A ground-state bootstrap for the XX ladder

Each cell n ∈ ℤ has two spins ½, with Pauli matrices (Xₙ, Yₙ, Zₙ) and (X′ₙ, Y′ₙ, Z′ₙ), and

H = Σₙ [XₙXₙ₊₁ + YₙYₙ₊₁ + X′ₙX′ₙ₊₁ + Y′ₙY′ₙ₊₁ + 1.5 (XₙX′ₙ + YₙY′ₙ)].

Without a trial state, bound ⟨Y′ₙY′ₙ₊₁⟩ and the energy per cell, e, in every translation-invariant ground state.

Bounds are rounded outwards (lower ones down, upper ones up). Widths and percentages come from the printed bounds.

A ground state is stationary and no local operator A can lower its energy, so ⟨[H, A]⟩ = 0 and ⟨A†[H, A]⟩ ≥ 0. For example,

[H, Xₙ] = 2i(−1.5ZₙY′ₙ − Yₙ₋₁Zₙ − ZₙYₙ₊₁),
[H, Zₙ] = 2i(1.5XₙY′ₙ − 1.5YₙX′ₙ − Xₙ₋₁Yₙ + Yₙ₋₁Xₙ + XₙYₙ₊₁ − YₙXₙ₊₁),
[H, X′ₙ] = 2i(−1.5YₙZ′ₙ − Y′ₙ₋₁Z′ₙ − Z′ₙY′ₙ₊₁),
[H, Z′ₙ] = 2i(−1.5XₙY′ₙ + 1.5YₙX′ₙ − X′ₙ₋₁Y′ₙ + Y′ₙ₋₁X′ₙ + X′ₙY′ₙ₊₁ − Y′ₙX′ₙ₊₁).

A semidefinite program over locally translation-invariant density matrices on five spins (ordered 1, 1′, 2, …) gives only ⟨Y′ₙY′ₙ₊₁⟩ ≤ 1. Each line adds one equation, or the real part of one inequality, rescaled and with its strings translated to the origin. It was picked for its gain and brevity, from up to 12 violated ones tried at that step. Its value at the previous optimum and the program's new bound follow.
- A = 3X′₁ + iY₁Z′₁: ⟨15Y₁Y′₁ + 6Y′₁Y₂ + 2X₁X₂ + 2X′₁X′₂ + 20Y′₁Y′₂ + 6Y₁Y′₂⟩ ≤ −9 (was 20.00), and now ⟨Y′ₙY′ₙ₊₁⟩ ≤ 0.788.
- A = 3X₁X′₁ + Z₁Z′₁: ⟨6Y′₁Y₂ − X₁X₂ − 10Y₁Y₂ − X′₁X′₂ − 10Y′₁Y′₂ + 6Y₁Y′₂⟩ ≥ 0 (was −25.91), and now ⟨Y′ₙY′ₙ₊₁⟩ ≤ 0.219.
- A = Z₁Y′₁X₂: ⟨2Y₁Y′₁ − 3X₁X₂ + 3Z₁Y′₁Z₂Y′₂ − 2Z₁Z′₁X₂X′₂ − 2X′₁Z₂Z′₂X₃ + 2Z₁Y′₁Z₂Y₃ + 2X₁Y₂Y′₂X₃ − 2Y₁X₂Y′₂X₃⟩ = 0 (was −3.33), and now ⟨Y′ₙY′ₙ₊₁⟩ ≤ 0.203.
- A = 2Y₁ − Y′₁ − 2iZ₁X′₁: ⟨27X₁X′₁ − 12Y₁Y′₁ + 12Z₁Z′₁ + 16X′₁X₂ + 32X₁X₂ + 16Y₁Y₂ + 4X′₁X′₂ + 16Y′₁Y′₂ + 16X₁X′₂⟩ ≤ −24 (was −1.12), and now ⟨Y′ₙY′ₙ₊₁⟩ ≤ 0.195.

Starting afresh from e ≤ 4.455:
- A = Z′₁ − iY₁X′₁: ⟨3X₁X′₁ + 3Y₁Y′₁ − 3Z₁Z′₁ + 2Y′₁Y₂ + 2X₁X₂ + 2X′₁X′₂ + 4Y′₁Y′₂ + 2Y₁Y′₂⟩ ≤ −3 (was 12.03), and now e ≤ 0.872.
- A = X₁Z′₁ − Z₁X′₁: ⟨3X₁X′₁ + 3Z₁Z′₁ − 4Y′₁Y₂ + 2X₁X₂ + 4Y₁Y₂ + 2X′₁X′₂ + 4Y′₁Y′₂ − 4Y₁Y′₂⟩ ≤ 0 (was 14.88), and now e ≤ 0.267.
- A = X₁ + iZ₁Y′₁: ⟨3Y₁Y′₁ + 2Y′₁Y₂ + 2X₁X₂ + 4Y₁Y₂ + 2X′₁X′₂ + 2Y₁Y′₂⟩ ≤ −3 (was 4.51), and now e ≤ 0.057.
The short conditions tried left ⟨Y′ₙY′ₙ₊₁⟩ ≥ −1 almost or wholly unchanged.

The state may be averaged over complex conjugation and over the Pauli strings that commute with H, which settles many equations. With the remaining ones that fit the window (for single strings A within it), and the inequalities of all A on k adjacent spins, the bounds are as follows. Widths are those of e, relative to the estimate |e| ≈ 4.15713 from the trial state below.

spins | k | equations | ⟨Y′ₙY′ₙ₊₁⟩ | e | width / |e| | time
4 | 1 | 0 | −1 to 0.751 | −5.001 to 0.001 | 120% | 0.05 s
5 | 2 | 6 | −0.980 to 0.036 | −4.439 to −1.116 | 80% | 0.2 s
6 | 3 | 24 | −0.827 to −0.114 | −4.402 to −2.893 | 36% | 3 s

A matrix-product state of bond dimension 32 has ⟨Y′ₙY′ₙ₊₁⟩ = −0.4964 and proves e ≤ −4.15713. On six spins:

conditions | ⟨Y′ₙY′ₙ₊₁⟩
equations only | −0.970 to 0.970
equations, k = 1 | −0.970 to 0.697
equations, k = 2 | −0.894 to −0.001
equations, k = 3 | −0.827 to −0.114
e ≤ −4.15713 only | −0.899 to −0.153
equations, k = 3, e ≤ −4.15713 | −0.755 to −0.246

On six spins positivity alone gives e ≥ −4.402, and commutators add nothing to these digits. Without a trial state, the best bounds are −0.827 ≤ ⟨Y′ₙY′ₙ₊₁⟩ ≤ −0.114 and −4.402 ≤ e ≤ −2.893. They come from the first table's row for six spins. The programs' certificates are not printed.